Stability against breakup of a trion on a neutral donor with hole mass 1 and electron masses 5, 5 and 1

Five point charges move in continuous three-dimensional space, with H = Σ pᵢ²/2mᵢ + Σᵢ<ⱼ qᵢqⱼ/rᵢⱼ and ħ = 1. Particles 1 to 5 have charges +1, −1, −1, +1, −1 and masses ∞, 5, 5, 1, 1. E is the bottom of the spectrum, with identical particles symmetric in space. Labels such as 12 name groups of particles. Is there a bound state, and by how much?

All bounds are rounded outwards (lower ones down, upper ones up). Percentages come from the printed numbers and, except the first trial function's, are rounded down.

By the HVZ theorem the continuum starts at the lowest breakup into two fragments. A trial energy proves binding only against lower bounds on those. A fragment with no attraction counts as 0, and a pair with attraction −g/r and ν = 1/mᵢ + 1/mⱼ has −g²/(2ν). Triples are bounded below by a verified local energy (Barta) or by their pairs, and quadruples by a splitting into triples. Upper bounds come from Gaussians or from their own breakups. Rounded outwards:
12, 13: g = 1, ν = 0.2, energy −2.5
15: g = 1, ν = 1, energy −0.5
24, 34: g = 1, ν = 1.2, energy [−0.41667, −0.41666]
45: g = 1, ν = 2, energy −0.25
123: [−2.65152, −2.63874], at least 5.5% below its pair 12
124, 134: [−2.50338, −2.50000], not shown to be below its pair 12
125, 135: [−2.50404, −2.50000], not shown to be below its pair 12
145: [−0.50073, −0.50000], not shown to be below its pair 15
234: [−0.45247, −0.45077], at least 8.1% below its pair 24
245, 345: [−0.41761, −0.41666], not shown to be below its pair 24
1234: [−3.38663, −3.06928]
1235: [−2.80959, −2.63874]
1245, 1345: [−2.75763, −2.75000]
2345: [−0.55726, −0.45077]

The breakups, up to symmetry, are:
fragments | their charges | energy
1234 + 5 | 0, −1 | [−3.38663, −3.06928]
245 + 13 | −1, 0 | [−2.91761, −2.91666]
125 + 34 | −1, 0 | [−2.92071, −2.91666]
123 + 45 | −1, 0 | [−2.90152, −2.88874]
1245 + 3 | 0, −1 | [−2.75763, −2.75000]
1235 + 4 | −2, +1 | [−2.80959, −2.63874]
124 + 35 | +1, −2 | [−2.50338, −2.50000]
234 + 15 | −1, 0 | [−0.95247, −0.95077]
145 + 23 | +1, −2 | [−0.50073, −0.50000]
2345 + 1 | −2, +1 | [−0.55726, −0.45077]
235 + 14 | −3, +2 | 0
The lowest is 1234 + 5.

A first trial function is exp(−Σ aᵢⱼrᵢⱼ²), with a₁₂ = a₁₃ = 3.0, a₁₅ = 0.0019, a₂₄ = a₃₄ = 0.097, a₄₅ = 4.8×10⁻⁴ and the rest zero. Its kinetic energy is (3/2)Σaν ≈ (3/2)(2 × 3.0 × 0.2 + 0.0019 × 1 + 2 × 0.097 × 1.2 + 4.8×10⁻⁴ × 2) ≈ 2.15. Each ⟨1/r⟩ is √(8/(πΩ)), where Ω is the pair's resistance in a network of conductances aᵢⱼ: Ω₁₂ = Ω₁₃ = 0.3281, Ω₁₄ = 5.310, Ω₁₅ = 420.4, Ω₂₃ = 0.6458, Ω₂₄ = Ω₃₄ = 5.306, Ω₂₅ = Ω₃₅ = 420.6, Ω₄₅ = 423.6. The potential energy is −2 × 2.786 + 0.6925 − 0.07783 + 1.986 − 2 × 0.6928 + 2 × 0.07781 − 0.07753 ≈ −4.28. The total, about −2.13, is 37% short of −3.38663.

Sums of such Gaussians, symmetrized and with every aᵢⱼ locally optimized as a random search adds terms, under a growing cap on their widths, give in ball arithmetic the upper bounds U. Margins are relative, and rounded down.
Gaussians | U | margin below −3.38663 | below −3.06928 (no proof) | seconds
1 | −2.589 | −23.6% | −15.7% | 0.06
4 | −2.965 | −12.5% | −3.40% | 0.2
12 | −3.049 | −9.97% | −0.661% | 0.8
35 | −3.06715 | −9.44% | −0.0694% | 1.6
100 | −3.06928 | −9.38% | 0% | 4.4
300 | −3.06941 | −9.37% | 0.00423% | 22

The best U is 1.3×10⁻⁴ below the fragments' own upper bound, but two upper bounds prove nothing. Binding stays unproved until 1234 + 5 can be shown to lie above −3.06941. A separate splitting of H into triples gives E ≥ −3.791, so the binding energy is at most 0.722.

In the last trial state (⟨1/r⟩ is rounded so as to raise the energy, and ⟨r⟩ is uncertified):
pairs | qᵢqⱼ | ⟨1/r⟩ | ⟨r⟩ | ⟨r⟩ of the pair alone
12, 13 | −1 | 3.4625 | 0.523 | 0.300
14 | +1 | 0.76378 | 1.82 | –
15 | −1 | 0.0063845 | 199 | 1.50
23 | +1 | 1.6078 | 0.844 | –
24, 34 | −1 | 0.79268 | 1.82 | 1.80
25, 35 | +1 | 0.0063846 | 199 | –
45 | −1 | 0.0063848 | 199 | 3.00